Γ₈⊗t₂ Jahn–Teller model: bounds on ⟨N⟩

An electronic quartet is coupled to three degenerate vibrations aᵢ through Hermitian 4×4 matrices with ΓᵢΓₖ + ΓₖΓᵢ = 2δᵢₖ. Their number of quanta, N = Σaᵢ†aᵢ, has no cut-off, and in units of one quantum
H = N + 0.8ΣᵢΓᵢ(aᵢ + aᵢ†).
Enclose ⟨N⟩ in the lowest of the states that H connects to a state with no quanta.

Bounds are rounded outwards (lower ones down, upper ones up), and pivots are rounded down. Widths come from the printed numbers.

With A = ΣΓᵢaᵢ, anticommutation gives AA† + A†A = 2N + 3. So repeated A† generates a chain from N = 0, along which A†A takes the values 0, 3, 2, 5, 4, …. In this chain d(n) = ⟨n|H|n⟩ and β(n) = ⟨n−1|H|n⟩², counting sites from 0.
d(2j) = 2j, β(2j) = 0.64(2j).
d(2j+1) = 2j + 1, β(2j+1) = 0.64(2j+3).
Thus d = 0, 1, 2, 3, 4, 5, 6, 7, … and β = 0, 1.92, 1.28, 3.2, 2.56, 4.48, 3.84, 5.76, ….

The lowest state is a trial state for H + εN, whose lowest level therefore obeys E(ε) ≤ E(0) + ε⟨N⟩. So E(0) is needed from above, and E(±ε) from below. The state ψ = (100, −85, 42, −21, 8, −3, 1) has Σψ² = 19504 and Σdψ² = 7225 + 3528 + 1323 + 256 + 45 + 6 = 12383, and the links subtract 2(8500√1.92 + 3570√1.28 + 882√3.2 + 168√2.56 + 24√4.48 + 3√3.84) ≥ 35440.3, so ⟨H⟩ ≤ (12383 − 35440.3)/19504 ≤ −1.1821. Its own value of N, (7225 + 3528 + 1323 + 256 + 45 + 6)/19504 ≈ 0.635, is no bound.

For ε = 0.05, d(2j) = 2.1j and d(2j+1) = 2.1j + 1.05. For any weight q > 0, a link can lower the energy by at most qψ(n)² + (β/q)ψ(n−1)², by a completed square. So H ≥ diag R, with R(n) = d(n) − q(n) − β(n+1)/q(n+1) and q(0) = 0. The weights q(2j) = 0.625(2j) and q(2j+1) = 0.625(2j+3) give
R(2j) = 2.1j − 0.625(2j) − 1.024 = 0.85j − 1.024,
R(2j+1) = 2.1j + 1.05 − 0.625(2j+3) − 1.024 = 0.85j − 1.849.
Beyond site 6, R(n) ≥ R(7) = 0.701 ≥ x = −1.1516, so there the pivots of H − x, eliminated inwards by p(n) = d(n) − x − β(n+1)/p(n+1), are at least q(n). From q(7) = 5.625, rounding down:
p(6): 7.4516 − 5.76/5.625 → 6.4276
p(5): 6.4016 − 3.84/6.4276 → 5.8041
p(4): 5.3516 − 4.48/5.8041 → 4.5797
p(3): 4.3016 − 2.56/4.5797 → 3.7426
p(2): 3.2516 − 3.2/3.7426 → 2.3965
p(1): 2.2016 − 1.28/2.3965 → 1.6674
p(0): 1.1516 − 1.92/1.6674 → 0.0001
All are positive, so E(0.05) ≥ −1.1516.

For ε = −0.05, d(2j) = 1.9j and d(2j+1) = 1.9j + 0.95. The same q gives R(2j) = 0.65j − 1.024 and R(2j+1) = 0.65j − 1.949. Beyond site 6, R(n) ≥ R(7) = 0.001 ≥ x = −1.2153, and from q(7) = 5.625:
p(6): 6.9153 − 5.76/5.625 → 5.8913
p(5): 5.9653 − 3.84/5.8913 → 5.3134
p(4): 5.0153 − 4.48/5.3134 → 4.1721
p(3): 4.0653 − 2.56/4.1721 → 3.4517
p(2): 3.1153 − 3.2/3.4517 → 2.1882
p(1): 2.1653 − 1.28/2.1882 → 1.5803
p(0): 1.2153 − 1.92/1.5803 → 0.0003
So E(−0.05) ≥ −1.2153.

Hence ⟨N⟩ ≥ (−1.1516 + 1.1821)/0.05 = 0.61 and ⟨N⟩ ≤ (−1.1821 + 1.2153)/0.05 = 0.664. With more digits in the energies, and ⟨N⟩ ≈ 0.635 as the scale:
last site kept | ε | lower | upper | width/⟨N⟩
3 | ±0.1 | 0.39 | 0.94 | 0.87
3 | ±0.01 | −1.60 | 2.93 | 7.1
3 | ±0.001 | −22.0 | 23.3 | 71
6 | ±0.1 | 0.596 | 0.682 | 0.14
6 | ±0.01 | 0.627 | 0.644 | 0.027
6 | ±0.001 | 0.596 | 0.674 | 0.12
11 | ±0.1 | 0.597 | 0.681 | 0.13
11 | ±0.01 | 0.6309 | 0.6393 | 0.013
11 | ±0.001 | 0.63464 | 0.63548 | 0.0013

The curvature −E″(0) ≈ 0.82 adds about 0.82|ε| to the width at small ε, while errors in the energies are divided by |ε|. From the row with last site 11 and ε = ±0.001, 0.63464 ≤ ⟨N⟩ ≤ 0.63548.